47 electrons in a three-dimensional parabolic dot

N = 47 electrons have H = Σ½(pᵢ² + rᵢ²) + ΣV(rᵢⱼ) on ℝ³, in oscillator units, with V = 2/r for each of 1081 pair distances r. This is Hooke's atom with ω = 1/4 in atomic units. E is the ground-state energy.

Bounds are rounded outwards (lower ones down, upper ones up). Gaps come from the printed numbers.

Filling shells gives 2 × 1.5 + 6 × 2.5 + 12 × 3.5 + 20 × 4.5 + 7 × 5.5 = 188.5 for V = 0, of which 187 is internal. Keeping fractions x of the internal kinetic energy and y of the trap leaves 187√(xy).

Tangent: convexity in r² gives 1/r ≥ 3/(2 × 4.75) − r²/(2 × 4.75³). Over 1081 pairs that uses 47 × 2/4.75³ = 0.87710 of the trap, so E ≥ 1.5 + 187√0.12290 + 3243/4.75, at least 749.79.

Pairs: give them 0.4 of the kinetic energy and 0.92 of the trap, as 0.8p²/47 + 0.92r²/94 + 2/r each. Its levels are certified to be at least 0.6642 if even and 0.6658 if odd, and the Young diagram [2²³,1] allows the most even pairs, (1081 − 506)/2 = 287.5. So E ≥ 1.5 + 187√(0.6 × 0.08) + 287.5 × 0.6642 + 793.5 × 0.6658 ≥ 761.73. Giving them everything, as Hall and Post do, yields 758.28.

Onsager: centre a countercharge 47 on the centre of mass, ρ = 0, filling a ball of radius 4.7. Its potential is at least 70.5(1 − ρ²/66.27)/4.7, and its self-energy is 1325.4/4.7. Spreading each electron in a ball of radius 4.7/∛47 costs at most 0.9∛47/4.7. As field energy is positive, ΣV + 0.90539 × ½Σρᵢ² ≥ 2 × (423.000 − 32.479) up to rounding, so E ≥ 1.5 + 187√0.09461 + 781.042, at least 840.06.

From above, average the C(30, 7) determinants of least quanta at internal frequency Ω. By relative quanta q, with 1/r in units of √(Ω/2π):
q | pairs | ⟨1/r⟩ | product
0 | 242093/3712 | 2 | 130.438
1 | 37197/116 | 4/3 | 427.552
2 | 56037/464 | 7/6 | 140.898
3 | 296295/928 | 1 | 319.283
4 | 145355/1856 | 11/12 | 71.790
5 | 64323/464 | 5/6 | 115.523
6 | 9695/464 | 25/32 | 16.324
7 | 15435/928 | 35/48 | 12.128
8 | 2205/3712 | 133/192 | 0.411
The sum is 1234.347, so the energy is 1.5 + 93.5(Ω + 1/Ω) + 984.866√Ω, and Ω = 0.31 gives E ≤ 880.45.

Relative to the shift 880.45 − 188.5, the gaps are 19% for the tangent, 17% for pairs and 5.8% for Onsager, so 840.06 ≤ E ≤ 880.45.

For other N:
N | free | tangent point | tangent bound | radius | Onsager | Ω | upper
23 | 73.5 | 3.85 | 230.34 | 3.8 | 250.04 | 0.39 | 267.35
46 | 183 | 4.75 | 723.47 | 4.7 | 810.00 | 0.31 | 849.31
48 | 194 | 4.8 | 776.42 | 4.75 | 870.64 | 0.31 | 912.03
94 | 471 | 5.9 | 2360.61 | 5.85 | 2704.66 | 0.25 | 2795.70